Stacking of close-packed layers, with V₂, V₃ and V₄

An infinite stack of close-packed layers has each layer in position A, B or C, unlike the one below. Let δₖ be 1 if layers i − k and i have the same position, and 0 otherwise. The energy is the sum over i of w = V₂δ₂ + V₃δ₃ + V₄δ₄. Bound the least energy per layer, E₀, over all sequences, for (V₂, V₃, V₄) = (7, 5, 2), (3, −1, −4) and (−2, 7, 1).

Call a layer h if its two neighbours have the same position, and c otherwise. Then δ₂ = 1 after h, δ₃ = 1 after cc and δ₄ = 1 after chc, hch or hhh. A sequence is a walk v → v′ on 4 states, the last two symbols, and w(x) is the cost of appending x. For any function u, u(v′) − u(v) telescopes, so E₀ ≥ min [w + u(v′) − u(v)] over all steps. Any cycle's mean cost is an upper bound, and the best u reaches the minimum mean cycle.

For (7, 5, 2), no step is cheaper than appending c to hh, so E₀ ≥ 0.

v | w(c) | w(h)
cc | 5 | 7
ch | 2 | 7
hc | 5 | 9
hh | 0 | 9

Write the state as ab, with c = +1 and h = −1. A linear program finds the best polynomial u of each degree.
Karp's algorithm finds the cycle (cch) = 6H, which gives E₀ ≤ 14/3. Gaps are relative to the full range of the energy per layer, from the minimum to the maximum mean cycle, 13/3.
Degree 1, 2 coefficients: u = 7b/4 gives E₀ ≥ 7/2, a gap of 27%.
Degree 2, 3 coefficients: u = (5a + 21b − 7ab)/12 gives E₀ ≥ 14/3. Then no excess Δ = w + u(v′) − u(v) − 14/3 is negative:

v | u | Δ(c) | Δ(h)
cc | 19/12 | 1/3 | 0
ch | −3/4 | 0 | 1/3
hc | 23/12 | 0 | 5/3
hh | −11/4 | 0 | 13/3

Δ vanishes along ch → hc → cc → ch, which repeats (cch), the polytype 6H with layers ABCACB, so E₀ = (V₂ + V₃ + V₄)/3 = 14/3. No other cycle ties. A cheapest fault, …(cch) ccch (cch)…, pays 1/3 on cc → cc. Now vary V₃ alone. As E₀ is concave, certificates at the crossings and limits (not shown) prove the whole table.

a ground state | E₀ | range
(c) = 3C | V₃ | V₃ ≤ 9/2
(cch) = 6H | (9 + V₃)/3 | 9/2 ≤ V₃ ≤ 6
(cchh) = 12R | (14 + V₃)/4 | 6 ≤ V₃ ≤ 22/3
(chh) = 9R | 16/3 | V₃ ≥ 22/3

For (3, −1, −4), no step is cheaper than appending c to ch, so E₀ ≥ −4.

v | w(c) | w(h)
cc | −1 | 3
ch | −4 | 3
hc | −1 | −1
hh | 0 | −1

Degree 1, 2 coefficients: u = −3a/4 gives E₀ ≥ −5/2. Then no excess Δ = w + u(v′) − u(v) + 5/2 is negative:

v | u | Δ(c) | Δ(h)
cc | −3/4 | 3/2 | 11/2
ch | −3/4 | 0 | 7
hc | 3/4 | 0 | 0
hh | 3/4 | 5/2 | 3/2

Δ vanishes along ch → hc → ch, which repeats (ch), the polytype 4H with layers ABCB, so E₀ = (V₂ + 2V₄)/2 = −5/2. No other cycle ties. A cheapest fault, …(ch) cch (ch)…, pays 11/2 on cc → ch. Now vary V₄ alone.

a ground state | E₀ | range
(ch) = 4H | (3 + 2V₄)/2 | V₄ ≤ −5/2
(c) = 3C | −1 | V₄ ≥ −5/2

For (−2, 7, 1), no step is cheaper than appending h to cc, so E₀ ≥ −2.

v | w(c) | w(h)
cc | 7 | −2
ch | 1 | −2
hc | 7 | −1
hh | 0 | −1

Degree 1, 2 coefficients: u = (−a − b)/2 gives E₀ ≥ −1. Then no excess Δ = w + u(v′) − u(v) + 1 is negative:

v | u | Δ(c) | Δ(h)
cc | −1 | 8 | 0
ch | 0 | 2 | 0
hc | 0 | 7 | 0
hh | 1 | 0 | 0

Δ vanishes along hh → hh, which repeats (h), the polytype 2H with layers AB, so E₀ = V₂ + V₄ = −1. Other cycles, such as (chh) = 9R, have no excess either. In all, 4 steps on 3 states lie on such cycles. The largest eigenvalue of their adjacency matrix is the root 1.4656 of x³ − x² − 1, whose logarithm, 0.382, is the residual entropy per layer. Now vary V₄ alone.

a ground state | E₀ | range
(h) = 2H | V₄ − 2 | V₄ ≤ 1
(chh) = 9R | (V₄ − 4)/3 | 1 ≤ V₄ ≤ 25/4
(cchh) = 12R | 3/4 | V₄ ≥ 25/4